Rydberg blockade on a tetrakis hexahedron, at detuning Δ = 1.5

Among 14 atoms, the blockaded pairs are the path 1–2–…–14, 1–4, 1–6, 1–7, 2–4, 2–7, 2–12, 2–13, 3–10, 3–12, 4–6, 4–10, 5–9, 5–10, 6–8, 6–9, 7–13, 7–14, 8–14, 9–11, 9–14, 10–12, 11–14, 12–14. No such pair may be doubly excited. In units of half the Rabi frequency, H = −Σ σˣᵢ − Δk on the allowed configurations, where k counts excited atoms and Δ = 1.5. Bound the lowest energy E₀.

Bounds, including those on Hψ/ψ, ⟨k⟩ and the cliques' levels, are rounded outwards (lower ones down, upper ones up). Widths come from the printed bounds.

Keeping the blockade only inside the cliques {1,4,6}, {2,3,12}, {5,9,10}, {7,8,14}, {11}, {13} enlarges the space, which can only lower the energy. Each clique is then a superatom whose drive grows as √size, with lowest level −(1.5 + √(2.25 + 4×3))/2 > −2.638 and −(1.5 + √(2.25 + 4×1))/2 = −2, so E₀ ≥ −4×2.638 − 2×2 = −14.552.

Off-diagonal elements are ≤ 0, so E₀ ≥ min Hψ/ψ for any ψ > 0 (Barta). The N(k) configurations with k excitations leave at most F(k) atoms free to be excited. Take ψ = 1.05ᵏ. Then Hψ/ψ (last column) is lowest for an excited set that leaves the most free:
k | N | such a set | its free atoms | F | −k/1.05 − 1.5k − 1.05F ≥
0 | 1 | {} | {1…14} | 14 | −14.7
1 | 14 | {1} | {3,5,8…14} | 9 | −11.91
2 | 55 | {1,3} | {5,8,9,11,13,14} | 6 | −11.21
3 | 64 | {1,3,5} | {8,11,13,14} | 4 | −11.56
4 | 25 | {1,3,5,8} | {11,13} | 2 | −11.91
5 | 6 | {1,3,5,8,11} | {13} | 1 | −13.32
6 | 1 | {1,3,5,8,11,13} | {} | 0 | −14.72
So this ψ gives E₀ ≥ −14.72. From above, ψ = 2.9ᵏ weights the rows by N×8.41ᵏ ≈ 1, 118, 3890, 38,069, 125,062, 252,424, 353,815. The unrounded weights give ⟨k⟩ ≥ 5.181, so E₀ ≤ −(1.5 + 2/2.9)⟨k⟩ ≤ −11.34.

Now let ψ be any function of k. Barta gives E₀ ≥ −12.31 if every ratio r(k) = ψ(k+1)/ψ(k) has F(k)r(k) ≤ 12.31 − 1.5k − k/r(k−1). Rounding each down:
  r(0) = 12.31/14 → 0.879
  r(1) = (12.31 − 1.5 − 1/0.879)/9 → 1.074
  r(2) = (12.31 − 3 − 2/1.074)/6 → 1.241
  r(3) = (12.31 − 4.5 − 3/1.241)/4 → 1.348
  r(4) = (12.31 − 6 − 4/1.348)/2 → 1.671
  r(5) = (12.31 − 7.5 − 5/1.671)/1 → 1.817
and finally 12.31 − 9 − 6/1.817 ≈ 0.0079 ≥ 0. This is a tridiagonal eigenproblem with squared off-diagonals (k+1)F(k) = 14, 18, 18, 16, 10, 6. Rayleigh's upper bound replaces F(k) by its mean (k+1)N(k+1)/N(k), giving 14, 2²×55/14 ≈ 15.7, 3²×64/55 ≈ 10.5, 4²×25/64 ≈ 6.25, 5²×6/25 ≈ 6.00, 6²×1/6 ≈ 6.00.

Or each excited atom brings its own factor:
atoms | neighbours | factor | true occupation ≈
1, 3, 5, 8, 11, 13 | 1: {2,4,6,7} | 1.45 | 0.79
2, 4, 6, 7, 9, 10, 12, 14 | 2: {1,3,4,7,12,13} | 0.56 | 0.001
Of the 166 configurations, none is worse than the first of these three:
  none excited, all free: −6×1.45 − 8×0.56 ≥ −13.180
  {4,7,9,12} excited, none free: −6 − 4/0.56 ≥ −13.143
  {1,3,5,8,11,13} excited, none free: −9 − 6/1.45 ≥ −13.138
So E₀ ≥ −13.180, against −14.72 with one factor.

Barta's and Rayleigh's bounds, each optimized separately, with parameters counted after symmetry and widths relative to the 3.01565 that driving provably gains below −9:
  ψ(k), from the two tridiagonal eigenvalues (6 parameters): [−12.3080, −11.4084], 30%
  a factor per excited atom (2 parameters): [−13.1501, −12.0148], 38%
  × a function of k (7 parameters): [−12.1013, −12.0153], 2.9%
  × a factor per free atom (9 parameters): [−12.0220, −12.0156], 0.21%
  × second-neighbour pair factors (11 parameters): [−12.01613, −12.01565], 0.016%
  eigenvector (all 166 configurations): [−12.01566, −12.01565]

Eigenvectors also give E₀ ≥ −10.8539 at Δ = 1.25 and −13.2315 at 1.75. By concavity in Δ, the ground state's ⟨k⟩ lies between 4(12.01565 − 10.8539) = 4.647 and 4(13.2315 − 12.01565) = 4.8634.